20 + 1 unequal charges on the sphere S² with the long-range repulsion −r

21 classical particles lie on the unit sphere in ℝ³: 20 of kind A with charge q = 1 and 1 of kind B with charge q = 2. A pair at chord distance r has the energy qq′ times −r. Enclose the lowest total energy E₀.

Bounds are rounded outwards (lower ones down, upper ones up). Unless stated otherwise, gaps come from the printed bounds, and shares of the gap are rounded so that they add up.

With t = x·y = 1 − r²/2, two unit charges have f(t) = −(2 − 2t)^(1/2). The zonal polynomials of S² are P₁ = t, P₂ = (3t² − 1)/2, P₃ = (5t³ − 3t)/2, P₄ = (35t⁴ − 30t² + 3)/8, … By the addition theorem, Σ_ij z_i z_j P_k(t_ij) ≥ 0 for any weights z.

First take z = q. Then any h = Σ c_k P_k ≤ f with c₁, c₂, … ≥ 0 gives E₀ ≥ [484c₀ − 24h(1)]/2, as Σq = 22 and Σq² = 24. That is the Delsarte–Yudin problem for M = 121/6 ≈ 20.167 equal particles. If their low multipoles vanished, a particle's partners would have Σ t^j = M⟨t^j⟩ − 1, with the uniform average ⟨t^j⟩, that is −1, 5.7222, −1, 3.0333, −1, 1.881, … The best h of degree m touches f at the nodes t of their Gauss or Radau rule, with weights w, and proves 12 Σ w f. The table skips some m, and uses the unrounded t and w.
m | t (w) | f(t) | lower bound
1 | −0.052 (19.17) | −1.451 | −333.7
2 | −1 (4.75), 0.260 (14.42) | −2.000, −1.217 | −324.46
3 | −0.606 (9.41), 0.482 (9.75) | −1.792, −1.018 | −321.55
4 | −1 (2.06), −0.347 (9.55), 0.577 (7.56) | −2.000, −1.641, −0.9196 | −320.828
5 | −0.800 (4.97), −0.105 (8.16), 0.637 (6.03) | −1.897, −1.487, −0.8521 | −320.560
7 | −0.985 (1.17), −0.641 (5.45), 0.008 (7.11), 0.658 (5.44) | −1.992, −1.812, −1.408, −0.8276 | −320.5036

A single h touches f at the same t for all pairs, whatever their charges. Instead give pairs of the kinds a and b their own h_ab = c_ab + Σ G_k[a, b] P_k ≤ f. If the matrices G_k are positive semidefinite, each multipole term T_k = ½ Σ_ij q_i q_j G_k[a_i, a_j] P_k(t_ij) is nonnegative, and E is a constant plus Σ_pairs qq′(f − h_ab) + Σ T_k. A certificate of degree 4, checked in interval arithmetic, is
h_AA = −1.3425 + 0.7785 P₁ + 0.1589 P₂ + 0.0533 P₃ + 0.0152 P₄
h_AB = −1.34474 + 0.7702 P₁ + 0.1486 P₂ + 0.0436 P₃ + 0.0098 P₄
The lone B has no pair of its own, and G_k[B, B] = 0.762, 0.1391, 0.0357, 0.0064. The G_k pass an exact positivity test, with determinants 9.0×10⁻⁶, 2.1×10⁻⁵, 1.9×10⁻⁶, 1.2×10⁻⁶. The constant is qq′c_ab for each pair, less ½q² Σ_k G_k[a, a] for each particle:
E₀ ≥ 190 × (−1.3425) + 40 × (−1.34474) − 10 × 1.0059 − 2 × 0.9432 = −320.81.

Semidefinite programs give the best certificates. The middle columns are the dual optimum's nearest shell with at least 0.05 partners, as t (partners), and are uncertified.
degree | A around A | A around B | lower bound | seconds
1 | −0.043 (19) | −0.097 (20) | −333.7 | 0.04
2 | 0.273 (14.29) | 0.193 (15.11) | −324.44 | 0.07
4 | 0.597 (7.45) | 0.456 (8.62) | −320.797 | 0.1
6 | 0.683 (5.22) | 0.505 (7.3) | −320.4551 | 0.2
8 | 0.688 (5.06) | 0.531 (6.55) | −320.4408 | 0.2
13 | 0.69 (4.95) | 0.531 (6.56) | −320.4382 | 0.4
22 | 0.69 (4.95) | 0.531 (6.56) | −320.4382 | 0.8

The best of 800 numerical descents (point group Cs) has its nearest pairs in these ranges (up to four in a row).
pairs | t (partners) | energy of all such pairs
A around A | 0.76 to 0.52 (5), 0.37 to −0.32 (7.4), −0.39 to −0.74 (4.4), −0.8 to −0.98 (2.2) | −262.91951
A around B | 0.55 to 0.54 (4), 0.48 (2), 0.41 (1), −0.07 (2) | −57.50067
So −320.4382 ≤ E₀ ≤ −320.4201. Relative to the correlation energy (the 13.75 saved over random positions), the gap is 0.61% with a single h of degree 7, and with matrices 97% at degree 1, 29% at 2, 2.7% at 4, 0.25% at 6, 0.15% at 8, 0.13% at 13 and 0.13% at 22.

From unrounded values, the last gap comes from f − h on AA pairs (31%), T₇ (23%), T₆ (23%), T₃ (7%) and other terms, each no larger (16% in all). In the degree-22 certificate, the top eigenvectors of G₁, G₂, …, times the charges, weight a B 1.97, 1.81, 1.5, 1.02 times as much as an A, against the charge ratio 2.